Partition function of an Ising spin glass on the icosahedron

Spins σ = ±1 on sites a to l have H = −ΣJσσ′ over 30 bonds.
J = 1: ab, af, bg, cj, de, dk, el, fg, fl, hi, hk, hl, jk
J = −1: ah, ai, al, bc, bf, bi, cd, cg, ci, dg, dj, ef, eg, ek, hj, ij, kl
Bound ln Z at kT = 2.

Bounds are rounded outwards (lower ones down, upper ones up), and the gaps between them come from the printed numbers.

As a trial state, keep only the tree ab, ai, al, cj, dj, eg, ek, fg, hi, ij, kl. Correlations multiply along it, with t = tanh(1/2) = 0.4621, so the other bonds' J⟨σσ⟩ are: af via lkeg, t⁵; ah via i, t²; bc via aij, −t⁴; bf via alkeg, −t⁶; bg via alke, t⁵; bi via a, t²; cd via j, t²; cg via jialke, −t⁷; ci via j, t²; de via jialk, t⁶; dg via jialke, t⁷; dk via jial, −t⁵; ef via g, t²; el via k, t²; fl via gek, −t⁴; hj via i, t²; hk via ial, −t⁴; hl via ia, t³; jk via ial, t⁴. Gibbs–Bogoliubov adds (7t² + t³ − 2t⁴ + t⁵)/T to 12 ln 2 + 11 ln cosh(1/2), so ln Z ≥ 10.400. Retuning the tree's correlations gives 11.057, with hi moving most, to 0.90.

If a random tree contains each bond with probability ρ, then H is the mean of tree models with couplings J/ρ, and convexity bounds ln Z from above. With the three trees
ab, ah, al, bc, cd, dg, dj, ef, eg, ij, jk
ai, bf, bi, cd, cg, de, dj, fg, hj, hk, kl
af, bg, cg, ci, cj, dk, ek, el, fl, hi, hl
equally likely, ln Z ≤ 12 ln 2 + 9 ln cosh(3/2) + 2 ln cosh(3/4) ≤ 16.534. Over all 5,184,000 spanning trees, ρ is the effective resistance: 11/30 on every bond. That gives 16.390.

Any n sites can hold Σρ ≤ n − 1, and within that limit the best ρ evens out |J|/ρ. The densest part is the whole graph, with Σ|J| = 30 for eleven tree bonds. So ln Z ≤ 12 ln 2 + 11 ln cosh(15/11) ≤ 16.390, whatever the signs.

Splitting Z by the relative signs of some spins merges them into one, which feels the sum of their fields. Each line bounds one branch's ln Z with its own best ρ, after any constant ΣJσσ′/T among the merged spins.
a = f: field −e + g − h − i; 1/2 + 11 ln 2 + 10 ln cosh(5/4) ≤ 14.4821
a = −f: field 2b + e − g − h − i − 2l; −1/2 + 11 ln 2 + 10 ln cosh(29/20) ≤ 15.2288
a = f = c: field −b − d − e − h − 2i + j; 1/2 + 10 ln 2 + 7 ln cosh(9/7) + 2 ln cosh(5/4) ≤ 13.367
a = f = −c: field b + d − e + 2g − h − j; 1/2 + 10 ln 2 + 7 ln cosh(9/7) + 2 ln cosh(5/4) ≤ 13.367
a = −f = c: field b − d + e − 2g − h − 2i + j − 2l; −1/2 + 10 ln 2 + 9 ln cosh(3/2) ≤ 14.131
a = −f = −c: field 3b + d + e − h − j − 2l; −1/2 + 10 ln 2 + ln cosh(3/2) + 8 ln cosh(11/8) ≤ 13.238
a = f = c = k: field −b − 2e − 2i + 2j − l; 1/2 + 9 ln 2 + 2 ln cosh(5/4) + 6 ln cosh(7/6) ≤ 11.4063
a = f = c = −k: field −b − 2d − 2h − 2i + l; 1/2 + 9 ln 2 + 4 ln cosh(5/4) + 4 ln cosh(9/8) ≤ 11.4096
a = f = −c = k: field b + 2d − 2e + 2g − l; 1/2 + 9 ln 2 + 3 ln cosh(3/2) + 5 ln cosh(1) ≤ 11.4736
a = f = −c = −k: field b + 2g − 2h − 2j + l; 1/2 + 9 ln 2 + 2 ln cosh(5/4) + 6 ln cosh(7/6) ≤ 11.4063
a = −f = c = k: field b − 2g − 2i + 2j − 3l; −1/2 + 9 ln 2 + ln cosh(3/2) + 3 ln cosh(4/3) + 4 ln cosh(5/4) ≤ 11.2589
a = −f = c = −k: field b − 2d + 2e − 2g − 2h − 2i − l; −1/2 + 9 ln 2 + 3 ln cosh(3/2) + 5 ln cosh(7/5) ≤ 12.1341
a = −f = −c = k: field 3b + 2d − 3l; −1/2 + 9 ln 2 + 2 ln cosh(3/2) + 3 ln cosh(7/6) + 3 ln cosh(1) ≤ 10.4488
a = −f = −c = −k: field 3b + 2e − 2h − 2j − l; −1/2 + 9 ln 2 + ln cosh(3/2) + 3 ln cosh(4/3) + 4 ln cosh(5/4) ≤ 11.2589
The table sums Z over these branches and those of further splits, giving each its own retuned tree for the lower bound. The spins are picked greedily for the upper bound, in an untimed search. Gaps are relative to ln Z − 12 ln 2, which by enumeration is 3.413.
spins merged | ln Z ≥ | ln Z ≤ | gap | time
af | 11.277 | 15.617 | 127% | 0.2 s
afc | 11.427 | 14.982 | 104% | 0.3 s
afck | 11.523 | 13.517 | 58% | 0.4 s
afcke | 11.629 | 12.927 | 38% | 0.7 s
afckeg | 11.666 | 12.337 | 20% | 1 s
afckegi | 11.709 | 12.057 | 10% | 2 s
afckegih | 11.728 | 11.824 | 2.8% | 1 s

Of 20 rings of 3 bonds, 10 are frustrated; of 30 rings of 4 bonds, 18 are frustrated. Enumeration gives the levels −18 (×2), −16 (×8), −14 (×20), −12 (×52), … and ln Z = 11.731. Bethe's choice ρ = 1 gives 11.921, which the bounds already show to be too high. At other temperatures, without branching, ln Z is bounded as follows.
T | tree ≥ | exact | reweighted ≤
8 | 8.42 | 8.55 | 8.95
4 | 8.82 | 9.23 | 10.70
1 | 19.15 | 19.29 | 30.75
1/2 | 36.76 | 36.77 | 60.70